An organic radical with 12 nuclei, in a field

An electron spin 1/2 has H = 100 Sᶻ + Σ A S·I (model values, MHz) with 3 × ¹H (I = 1/2, A = 20), 4 × ¹⁴N (I = 1, A = 15), 3 × ¹³C (I = 1/2, A = 10) and 2 × ¹H (I = 1/2, A = −30). Bound the lowest energy E at M = Sᶻ + Σ Iᶻ = −11/2, −1/2 and 9/2.

Bounds are rounded outwards (lower ones down, upper ones up), and the pieces' minima and the coefficients in Hψ/ψ are rounded down. Gains and percentages come from the printed bounds.

A star of bonds has no sign problem, so by Perron–Frobenius each group's total spin K is maximal in the lowest state, K = (3/2, 4, 3/2, 1). Give each a piece A S·K + βSᶻ − μm, with m = Sᶻ + Kᶻ. These sum to H − μM if Σβ = 100 + 3μ, and then E ≥ μM + the sum of their minima. Their lower Breit–Rabi levels are −A/4 − μm − ½√(A²(K+½)² + 2Aβm + β²), or AK/2 ± β/2 − μm in the stretched states m = ±(K+½). With μ = 0, β = (47, 30, 23, 0) gives E ≥ −42.713 − 50.135 − 21.135 − 15.000 = −128.983 at every M.

Barta's bound is E ≥ min Hψ/ψ for any ψ > 0, with the off-diagonal elements made negative. View a group as 2K qubits with n up, and take ψ = Π zⁿ. To the diagonal energy, flip-flops add −Σ|A|z(2K − n)/2 with the electron up, and −Σ|A|n/(2z) with it down.

M = −11/2. The basis state Sᶻ = −1/2, Kᶻ = (3/2, −4, −3/2, −1) gives E ≤ −(100 + 20×3/2 − 15×4 − 10×3/2 + 30×1)/2 = −42.5. With μ = −8 the minima are:
  A = 20, β = 27, at m = −1: −5 − 8 − ½√(40² − 1080 + 27²) ≥ −30.671
  A = 15, β = 54, at m = −5/2: −3.75 − 20 − ½√(67.5² − 4050 + 54²) ≥ −53.000
  A = 10, β = 14, at m = −1: −2.5 − 8 − ½√(20² − 280 + 14²) ≥ −19.389
  A = −30, β = −19, at m = −1/2: 7.5 − 4 − ½√(45² − 570 + 19²) ≥ −17.808
So E ≥ −30.671 − 53.000 − 19.389 − 17.808 + 44 = −76.868. With z = (0.84, 0.52, 0.3, 1), Hψ/ψ is at least:
  electron up, Σn = 2: −78.4 + 18.4n₁ + 11.4n₂ + 6.5n₃, least at (0, 0, 0, 2): −78.4
  electron down, Σn = 3: −12.5 − 21.905n₁ − 21.924n₂ − 21.667n₃, least at (0, 3, 0, 0): −78.272
So E ≥ −78.4 by Barta. Diagonalizing 29 states certifies [−64.2416, −64.2415], with ⟨Kᶻ⟩ ≈ (−0.59, −2.61, −1.29, −0.78).

M = −1/2. The basis state Sᶻ = −1/2, Kᶻ = (3/2, 1, −3/2, −1) gives E ≤ −(100 + 20×3/2 + 15×1 − 10×3/2 + 30×1)/2 = −80. With μ = −4.5 the minima are:
  A = 20, β = 23, at m = 1: −5 + 4.5 − ½√(40² + 920 + 23²) ≥ −28.109
  A = 15, β = 51, at m = 1/2: −3.75 + 2.25 − ½√(67.5² + 765 + 51²) ≥ −46.004
  A = 10, β = 24, at m = −1: −2.5 − 4.5 − ½√(20² − 480 + 24²) ≥ −18.136
  A = −30, β = −11.5, at m = −1/2: 7.5 − 2.25 − ½√(45² − 345 + 11.5²) ≥ −16.036
So E ≥ −28.109 − 46.004 − 18.136 − 16.036 + 2.25 = −106.035. With z = (1.8, 1.7, 1, 1), Hψ/ψ is at least:
  electron up, Σn = 7: −188.5 + 28n₁ + 20.25n₂ + 10n₃, least at (0, 2, 3, 2): −118
  electron down, Σn = 8: −12.5 − 15.556n₁ − 11.912n₂ − 10n₃, least at (3, 5, 0, 0): −118.728
So E ≥ −118.728 by Barta. Diagonalizing 95 states certifies [−96.6054, −96.6053], with ⟨Kᶻ⟩ ≈ (0.63, 0.68, −0.60, −0.85).

M = 9/2. The basis state Sᶻ = −1/2, Kᶻ = (3/2, 4, 1/2, −1) gives E ≤ −(100 + 20×3/2 + 15×4 + 10×1/2 + 30×1)/2 = −112.5. With μ = −3.2 the minima are:
  A = 20, β = 35.2, at m = 1: −5 + 3.2 − ½√(40² + 1408 + 35.2²) ≥ −34.385
  A = 15, β = 43.4, at m = 7/2: −3.75 + 11.2 − ½√(67.5² + 4557 + 43.4²) ≥ −44.983
  A = 10, β = 20.3, at m = 1: −2.5 + 3.2 − ½√(20² + 406 + 20.3²) ≥ −16.751
  A = −30, β = −8.5, at m = −1/2: 7.5 − 1.6 − ½√(45² − 255 + 8.5²) ≥ −15.561
So E ≥ −34.385 − 44.983 − 16.751 − 15.561 − 14.4 = −126.08. With z = (4.4, 6.2, 9.9, 1), Hψ/ψ is at least:
  electron up, Σn = 12: −670 + 54n₁ + 54n₂ + 54.5n₃, least at (3, 7, 0, 2): −130
  electron down, Σn = 13: −12.5 − 12.273n₁ − 8.71n₂ − 5.506n₃, least at (3, 8, 2, 0): −130.011
So E ≥ −130.011 by Barta. Diagonalizing 48 states certifies [−117.904, −117.903], with ⟨Kᶻ⟩ ≈ (1.38, 3.57, 0.97, −0.96).

Each bound's distance from the upper end of E's enclosure, relative to that end's gain below the basis state. The last two bounds optimize a log ψ that is quadratic in the n's:
M | gain | pieces | Barta | quadratic, lower | quadratic, upper
−11/2 | 21.7415 | 58% | 65% | −64.41 (0.78%) | −64.2409 (<0.01%)
−1/2 | 16.6053 | 57% | 133% | −97.08 (2.9%) | −96.6009 (0.026%)
9/2 | 5.403 | 151% | 224% | −118.48 (11%) | −117.889 (0.26%)